Quantum Max Cut on a ring of 6 with one edge capped, with weights

On 7 qubits, hᵢⱼ = (1 − SWAPᵢⱼ)/2 projects on a singlet. Bound the top eigenvalue λ of Σ w hᵢⱼ over the 8 edges:
w = 2 on 1–2, 1–7, 2–7, 4–5
w = 1 on 1–6, 2–3, 3–4, 5–6

Bounds are rounded outwards (lower ones down, upper ones up). Percentages come from the printed bounds, and the share of λ that the matching achieves is rounded down.

Any state's score bounds λ from below. A maximum cut, {1,3,5,7} | {2,4,6}, misses 1–7, and scores 10/2 as a product state. Singlets on the matching 1–7, 2–3, 4–5 leave 1/4 on the other edges, and score 5 + 7/4 = 6.75.

From above, a star of d edges has Σh ≤ (d+1)/2, so the positive parts of 2⟨h⟩ − 1 form a fractional matching. Its dual, yᵢ + yⱼ ≥ w with y = 1 on {1,2,4,5,7} (0 elsewhere), gives λ ≤ (12 + 5)/2 = 8.5.

Squares of Hermitian operators are nonnegative, and expand by h² = h and {hᵢⱼ, hᵢₖ} = (hᵢⱼ + hᵢₖ − hⱼₖ)/2. Images are under (1 2)(3 6)(4 5).
  (4 − h₁₂ − 3h₁₆ − 2h₁₇)² = 16 − 4.5h₁₂ − 10.5h₁₆ − 8h₁₇ − 1.5h₂₆ − h₂₇ − 3h₆₇, weight 16, 2 images
  (4 − 2h₃₄ − 3h₄₅)² = 16 − 9h₃₄ − 12h₄₅ − 3h₃₅, weight 21, 2 images
  (4 − 3h₁₆ − 2h₅₆)² = 16 − 12h₁₆ − 9h₅₆ − 3h₁₅, weight 7, 2 images
  (3 − 2(h₁₂ + h₁₇ + h₂₇))² = 9 − 6(h₁₂ + h₁₇ + h₂₇), weight 60
The weighted sum is ≥ 0, with constant 2×16×16 + 2×21×16 + 2×7×16 + 60×9 = 1948. Dropping non-edges, each coefficient of −h should reach 252w:
  1–2: 2×16×4.5 + 60×6 = 504
  1–6, 2–3: 16×10.5 + 7×12 = 252
  1–7, 2–7: 16×8 + 16×1 + 60×6 = 504
  3–4, 5–6: 21×9 + 7×9 = 252
  4–5: 2×21×12 = 504
So λ ≤ 1948/252 < 7.7302.

Diagonalization certifies 7.21646 ≤ λ ≤ 7.21647. Measured from the lower end, the stars are 18% off and these squares 7.1%. At level k of a hierarchy, a semidefinite program finds the best sum of squares of degree-k polynomials in Paulis or swaps:
  Pauli level 1 (12 moments): λ ≤ 9.6703, 34% off
  swap level 1 (69 moments): λ ≤ 7.3283, 1.5% off
  Pauli level 2 (69 moments): λ ≤ 7.2378, 0.30% off
  swap level 2 (125 moments, 0.7 s): λ ≤ 7.21647, <0.001% off

Uncertified ⟨h⟩ at swap level 1 (in brackets, the top eigenstate), for one edge of each symmetry class: 0.39 (0.41) on 1–2, 0.80 (0.78) on 1–6, 0.53 (0.52) on 1–7, 0.54 (0.46) on 3–4, 0.87 (0.92) on 4–5. The relaxation puts 7.590 on the 21 pairs within {1…7}, where a total spin ≥ 1/2 allows (7 − 1)(7 + 3)/8 = 7.5. That constraint alone gives 7.3105, closing 16% of the gap.

Total spin 7/2 scores 0. For each lower total spin S, the top eigenvalue, and its bound from swap level 1 with ⟨hS²⟩ = S(S+1)⟨h⟩ imposed:
  S = 5/2, irrep [6,1], dimension 7 − 1 = 6: x/2 ≈ 3.605, where x³ − 14x² + 57x − 58 = 0; bound 3.606
  S = 3/2, irrep [5,2], dimension 21 − 7 = 14: 6.219; bound 6.274
  S = 1/2, irrep [4,3], dimension 35 − 21 = 14: 7.216; bound 7.280
Only S = 1/2 has a bound reaching λ.

By the printed squares alone, the matching achieves 6.75/7.7302 ≥ 87.3% of λ.